Pairing of 8 active protons in orbits of a spherical Nilsson potential: quasi-spin bounds

Above a frozen core, the model keeps six levels (0g9/2, 0g7/2, 1d5/2, 0h11/2, 1d3/2, 2s1/2) at ε = 0, 4.3, 4.9, 6.3, 7.3, 7.6 MeV, with room for Ω = 5, 4, 3, 6, 2, 1 time-reversed pairs. All 8 protons are paired (seniority 0). With p_j pairs in level j, and S₊ = Σ S_j₊ creating a pair in any state,
H = 8.6 p₂ + 9.8 p₃ + 12.6 p₄ + 14.6 p₅ + 15.2 p₆ − G S₊S₋, G = 0.2 MeV.
Bound the lowest energy E in this sector.

Bounds are rounded outwards (lower ones down, upper ones up), and the terms that go into them to the safe side. Gaps come from the printed numbers, unless stated otherwise.

The levels are quasi-spins 5/2, 2, 3/2, 3, 1, 1/2, with S_j₊S_j₋ = p_j(Ω_j − p_j + 1). The Fermi sea p = (4, 0, 0, 0, 0, 0) gives E ≤ 0 − 0.2·(4·2) = −1.6. The total quasi-spin is ≤ 21/2, so its Casimir gives S₊S₋ ≤ 4·18 = 72 and E ≥ 0 − 0.2·72 = −14.4. The state φ that attains 72 fills each level to 4/21, and has energy (4/21)·183.8 − 14.4 ≤ 20.610.

Pair vibrations (RPA). Close the lowest level, with five pairs and energy 0. Let b = S_j₋/√Ω_j above and S_j₊/√Ω_j below. Then b†b is at most the number of excitations and [b, b†] ≤ 1, so Bogoliubov's sum of squares for true bosons, if stable, still bounds H from below. The modes solve
5/z + 4/(8.6 − z) + 3/(9.8 − z) + 6/(12.6 − z) + 2/(14.6 − z) + 1/(15.2 − z) = 1/0.2.
At z = 1.5121 the left side is at most 3.306660 + 0.564343 + 0.361974 + 0.541131 + 0.152813 + 0.073058 < 1/0.2, so this chemical potential is stable, and the root below that is ≤ 1.5121. Its shift from the closed level gives the zero-point energy, and the missing pair counts at the chemical potential, so E ≥ 0 − 1.5121 − (1.5121 − 0) ≥ −3.025.

Barta. No off-diagonal element of H is positive, so E is at least the least local energy Hψ/ψ of any ψ > 0. With the amplitude Π x_j^p_j on each placement of the 4 pairs, Hψ/ψ = Σ 2ε_j p_j − G[4 + (Σ p_j/x_j)(Σ (Ω_j − p_j) x_j)]. For x = 1, 0.1354, 0.1208, 0.09656, 0.08441, 0.08139, the five lowest of the 98 fillings p and the highest are
(0, 0, 0, 1, 2, 1): 57 − 0.2·(4 + 46.3367·6.3868) ≥ −2.989
(0, 0, 0, 2, 2, 0): 54.4 − 0.2·(4 + 44.4064·6.37163) ≥ −2.989
(0, 0, 0, 4, 0, 0): 50.4 − 0.2·(4 + 41.4251·6.34733) ≥ −2.988
(4, 0, 0, 0, 0, 0): 0 − 0.2·(4 + 4·2.73357) ≥ −2.987
(0, 4, 0, 0, 0, 0): 34.4 − 0.2·(4 + 29.5421·6.19197) ≥ −2.985
(2, 0, 0, 0, 1, 1): 29.8 − 0.2·(4 + 26.1335·4.56777) ≥ 5.125
So E ≥ −2.989.

Two-level pieces. Write H as a sum of five pieces, each with one step of the spectrum and a share of G, so that E is at least the sum of their minima. With q pairs above level k, a piece is tridiagonal in q, for two quasi-spins that Perron–Frobenius makes maximal.
k | piece | quasi-spins | q | lowest ≥
1 | 8.6 q − 0.19992 S₊S₋ | 5/2, 8 | 0 to 4 | −2.5764
2 | 1.2 q − 0.00002 S₊S₋ | 9/2, 6 | 0 to 4 | −0.0005
3 | 2.8 q − 0.00002 S₊S₋ | 6, 9/2 | 0 to 4 | −0.0008
4 | 2 q − 0.00002 S₊S₋ | 9, 3/2 | 0 to 3 | −0.0013
5 | 0.6 q − 0.00002 S₊S₋ | 10, 1/2 | 0 to 1 | −0.0014
Piece 1 has diagonal (−1.59936, 3.602, 9.60304, 16.40376, 24.00416) and off-diagonal −0.19992·(√128, √270, √336, √260). Shifted by 2.5764, its pivots are 0.977, 0.942, 0.727, 0.507, 6.1 > 0.
Piece 4 has diagonal (−0.0012, 1.99898, 3.99924, 5.99958) and off-diagonal −0.00002·(√180, √192, √102). Shifted by 0.0013, its pivots are 0.000100, 2.00, 4.00, 6.0 > 0.
Piece 5 has diagonal (−0.00136, 0.5989) and off-diagonal −0.00002·(√68). Shifted by 0.0014, its pivots are 4.00×10⁻⁵, 0.60 > 0.
Summing all five, E ≥ −2.581.

Cauchy–Schwarz. With weights w = 0.701937, 0.096211, 0.063058, 0.097442, 0.027943, 0.013409 of sum 1, S₊S₋ ≤ Σ S_j₊S_j₋/w_j, so H ≥ Σ f_j(p_j) with convex f_j:
f₁ = −(0.2/0.701937) p(6 − p), increments −1.4246, −0.8548, −0.2849, 0.2849, 0.8548
f₂ = 8.6 p − (0.2/0.096211) p(5 − p), increments 0.2849, 4.4425, 8.6000, 12.7575
f₃ = 9.8 p − (0.2/0.063058) p(4 − p), increments 0.2850, 6.6283, 12.9717
f₄ = 12.6 p − (0.2/0.097442) p(7 − p), increments 0.2850, 4.3900, 8.4950, 12.6000, 16.7050, 20.8100
f₅ = 14.6 p − (0.2/0.027943) p(3 − p), increments 0.2851, 14.6000
f₆ = 15.2 p − (0.2/0.013409) p(2 − p), increments 0.2846
The 4 smallest increments end at 0.2846 (next: 0.2849) and give p = (3, 0, 0, 0, 0, 1), so E ≥ −2.56434 + 0 + 0 + 0 + 0 + 0.28464 ≥ −2.2797.

The projected BCS state (S₁₊ + 0.068 S₂₊ + 0.06 S₃₊ + 0.046 S₄₊ + 0.04 S₅₊ + 0.038 S₆₊)⁴|0⟩/4! has a squared norm of about 5.48, the t⁴ coefficient of (1 + t)⁵ (1 + 0.004624 t)⁴ (1 + 0.0036 t)³ (1 + 0.002116 t)⁶ (1 + 0.0016 t)² (1 + 0.001444 t). It has ⟨p⟩ ≈ 3.91, 0.0352, 0.0206, 0.0242, 0.00611, 0.00276 and, from unrounded values, Σ 2ε_j⟨p_j⟩ ≤ 0.94078 and ⟨S₊S₋⟩ ≥ 16.03297, so E ≤ 0.94078 − 0.2·16.03297 ≤ −2.2658. Barta's least and greatest local energies Hψ/ψ for a converged ψ > 0 (98 components, 10 ms) give −2.2707 ≤ E ≤ −2.2706, with ⟨p⟩ ≈ 3.91, 0.0359, 0.0207, 0.0250, 0.00620, 0.00286. That upper bound is a gain of 0.6706 MeV on the sea, of which this projected state misses 0.72%.

The column G = 0.2 gives the gap from each lower bound above to −2.2706, as a share of that gain. The other two use their own gains, and retuned, unrounded bounds.
method | G = 0.05 | G = 0.2 | G = 0.8 | time
Casimir | 10080% | 1809% | 126% | <1 ms
bosons | 346% | 112% | 49% | 90 ms
Barta | 142% | 107% | 6.7% | 40 ms
two-level pieces | 34% | 46% | 8.9% | 0.1 s
Cauchy–Schwarz | 0.035% | 1.4% | 27% | 40 ms